Uncertainty principles compared for a quadratic-plus-sextic potential in five dimensions

(a) A particle in five dimensions has H = −∇² + V with V = r⁶ + 9r² (ħ²/2m = 1). E₀ is its lowest energy with angular momentum ℓ = 1. Find which inequalities for the kinetic energy T bound E₀, and how well.
(b) As in (a), with ℓ = 2.
(c) As in (a), with ℓ = 3.

Bounds are rounded outwards (lower ones down, upper ones up). Gaps and percentages come from the rounded numbers as printed.

(a) Writing ψ = rYf(r), with Y a spherical harmonic, makes f a radial function in 7 dimensions, with ∇²f = f″ + 6f′/r and weight r⁶.

The radial field r^q has divergence (q + 6)r^(q − 1), so Cauchy–Schwarz gives 4T⟨r^(2q)⟩ ≥ (q + 6)²⟨r^(q − 1)⟩². The power means ⟨r^k⟩^(1/k) grow with k.

Hardy, q = −1. T ≥ (25/4)⟨1/r²⟩, so H ≥ U = r⁶ + 9r² + 25/(4r²), and
  r²(U − 31/2) = r⁸ + 9r⁴ − 31r²/2 + 25/4 = (r⁴ − 3/5)² + (775/76)(r² − 19/25)² + r⁴/380 ≥ 0
gives E₀ ≥ 31/2 = 15.5.

Coulomb, q = 0. With s = 1/⟨1/r⟩, T ≥ 9/s², while ⟨r⁶⟩ ≥ s⁶ and ⟨r²⟩ ≥ s². So ⟨H⟩ ≥ F = s⁶ + 9s² + 9/s², and
  s²(F − 75/4) = s⁸ + 9s⁴ − 75s²/4 + 9 = s²(s² − 1)²(s² + 2) + 12(s² − 83/96)² + 23/768 ≥ 0
gives E₀ ≥ 75/4 = 18.75.

Heisenberg, q = 1. With s = √⟨r²⟩, T ≥ 49/(4s²), while ⟨r⁶⟩ ≥ s⁶ and ⟨r²⟩ = s². So ⟨H⟩ ≥ F = s⁶ + 9s² + 49/(4s²), and
  s²(F − 111/5) = s⁸ + 9s⁴ − 111s²/5 + 49/4 = (s⁴ − 1)² + 11(s² − 111/110)² + 27/550 ≥ 0
gives E₀ ≥ 111/5 = 22.2.

Upper bound. The mean energy of any trial state is at least E₀. The state f = e^(−ar²/2) has ⟨rⁿ⁺²⟩/⟨rⁿ⟩ = (n + 7)/(2a), and kinetic energy 7a/2. So ⟨H⟩ = 7a/2 + 693/(8a³) + 63/(2a), which has a minimum near a = 3.77, and a = 11/3 gives E₀ ≤ 77/6 + 1701/968 + 189/22 = 67319/2904 < 23.19.

So 22.20 ≤ E₀ ≤ 23.19, a gap of 4.3% of the height above the bottom of the well. Numerically (uncertified) E₀ ≈ 23.092. On the same scale the lower bounds 15.50, 18.75 and 22.20 miss it by 33%, 19% and 3.9%, and the upper by 0.42%.

(b) Writing ψ = r²Yf(r), with Y a spherical harmonic, makes f a radial function in 9 dimensions, with ∇²f = f″ + 8f′/r and weight r⁸.

The radial field r^q has divergence (q + 8)r^(q − 1), so Cauchy–Schwarz gives 4T⟨r^(2q)⟩ ≥ (q + 8)²⟨r^(q − 1)⟩².

Hardy, q = −1. T ≥ (49/4)⟨1/r²⟩, so H ≥ U = r⁶ + 9r² + 49/(4r²), and
  r²(U − 111/5) = r⁸ + 9r⁴ − 111r²/5 + 49/4 = (r⁴ − 1)² + 11(r² − 111/110)² + 27/550 ≥ 0
gives E₀ ≥ 111/5 = 22.2.

Coulomb, q = 0. With s = 1/⟨1/r⟩, T ≥ 16/s², while ⟨r⁶⟩ ≥ s⁶ and ⟨r²⟩ ≥ s². So ⟨H⟩ ≥ F = s⁶ + 9s² + 16/s², and
  s²(F − 77/3) = s⁸ + 9s⁴ − 77s²/3 + 16 = s²(s² − 1)²(s² + 2) + 12(s² − 83/72)² + 23/432 ≥ 0
gives E₀ ≥ 77/3 > 25.666.

Heisenberg, q = 1. With s = √⟨r²⟩, T ≥ 81/(4s²), while ⟨r⁶⟩ ≥ s⁶ and ⟨r²⟩ = s². So ⟨H⟩ ≥ F = s⁶ + 9s² + 81/(4s²), and
  s²(F − 235/8) = s⁸ + 9s⁴ − 235s²/8 + 81/4 = (s² − 5/4)²(s⁴ + 5s²/2 + 119/16) + (25/4)(s² − 47/40)² ≥ 0
gives E₀ ≥ 235/8 = 29.375.

Upper bound. The state f = e^(−ar²/2) has ⟨rⁿ⁺²⟩/⟨rⁿ⟩ = (n + 9)/(2a), and kinetic energy 9a/2. So ⟨H⟩ = 9a/2 + 1287/(8a³) + 81/(2a), which has a minimum near a = 3.97, and a = 4 gives E₀ ≤ 18 + 1287/512 + 81/8 = 15687/512 < 30.639.

A more flexible state does better. Take f = (1 + 5r²/3)φ with φ = e^(−5r²/2), so that f′/φ = −25r³/3 − 5r/3. Averaging over the normalized φ², ⟨rⁿ⁺²⟩/⟨rⁿ⟩ = (n + 9)/10, so ⟨r²⟩ = 9/10, ⟨r⁴⟩ = 99/100, ⟨r⁶⟩ = 1287/1000, ⟨r⁸⟩ = 3861/2000 and ⟨r¹⁰⟩ = 65637/20000. Then
  norm = ⟨25r⁴/9 + 10r²/3 + 1⟩ = 11/4 + 3 + 1 = 27/4
  kinetic = ⟨625r⁶/9 + 250r⁴/9 + 25r²/9⟩ = 715/8 + 55/2 + 5/2 = 955/8
  potential = ⟨25r¹⁰/9 + 10r⁸/3 + 26r⁶ + 30r⁴ + 9r²⟩ = 7293/800 + 1287/200 + 16731/500 + 297/10 + 81/10 = 347253/4000
and E₀ ≤ (955/8 + 347253/4000)/(27/4) < 30.547.

So 29.375 ≤ E₀ ≤ 30.547, a gap of 3.8% of the height above the bottom of the well. Numerically (uncertified) E₀ ≈ 30.5246. On the same scale the lower bounds 22.200, 25.666 and 29.375 miss it by 27%, 16% and 3.8%, and the upper bounds 30.639 and 30.547 by 0.37% and 0.073%.

(c) Writing ψ = r³Yf(r), with Y a spherical harmonic, makes f a radial function in 11 dimensions, with ∇²f = f″ + 10f′/r and weight r¹⁰.

The radial field r^q has divergence (q + 10)r^(q − 1), so Cauchy–Schwarz gives 4T⟨r^(2q)⟩ ≥ (q + 10)²⟨r^(q − 1)⟩².

Hardy, q = −1. T ≥ (81/4)⟨1/r²⟩, so H ≥ U = r⁶ + 9r² + 81/(4r²), and
  r²(U − 235/8) = r⁸ + 9r⁴ − 235r²/8 + 81/4 = (r² − 5/4)²(r⁴ + 5r²/2 + 119/16) + (25/4)(r² − 47/40)² ≥ 0
gives E₀ ≥ 235/8 > 29.37.

Coulomb, q = 0. With s = 1/⟨1/r⟩, T ≥ 25/s², while ⟨r⁶⟩ ≥ s⁶ and ⟨r²⟩ ≥ s². So ⟨H⟩ ≥ F = s⁶ + 9s² + 25/s², and
  s²(F − 33) = s⁸ + 9s⁴ − 33s² + 25 = (s⁴ − 17/10)² + (62/5)(s² − 165/124)² + 957/6200 ≥ 0
gives E₀ ≥ 33.

Heisenberg, q = 1. With s = √⟨r²⟩, T ≥ 121/(4s²), while ⟨r⁶⟩ ≥ s⁶ and ⟨r²⟩ = s². So ⟨H⟩ ≥ F = s⁶ + 9s² + 121/(4s²), and
  s²(F − 923/25) = s⁸ + 9s⁴ − 923s²/25 + 121/4 = (s⁴ − 2)² + 13(s² − 71/50)² + 23/625 ≥ 0
gives E₀ ≥ 923/25 = 36.92.

Upper bound. The state f = e^(−ar²/2) has ⟨rⁿ⁺²⟩/⟨rⁿ⟩ = (n + 11)/(2a), and kinetic energy 11a/2. So ⟨H⟩ = 11a/2 + 2145/(8a³) + 99/(2a), which has a minimum near a = 4.17, and a = 4 gives E₀ ≤ 22 + 2145/512 + 99/8 = 19745/512 < 38.57.

So 36.92 ≤ E₀ ≤ 38.57, a gap of 4.3% of the height above the bottom of the well. Numerically (uncertified) E₀ ≈ 38.350. On the same scale the lower bounds 29.37, 33.00 and 36.92 miss it by 23%, 14% and 3.7%, and the upper by 0.57%.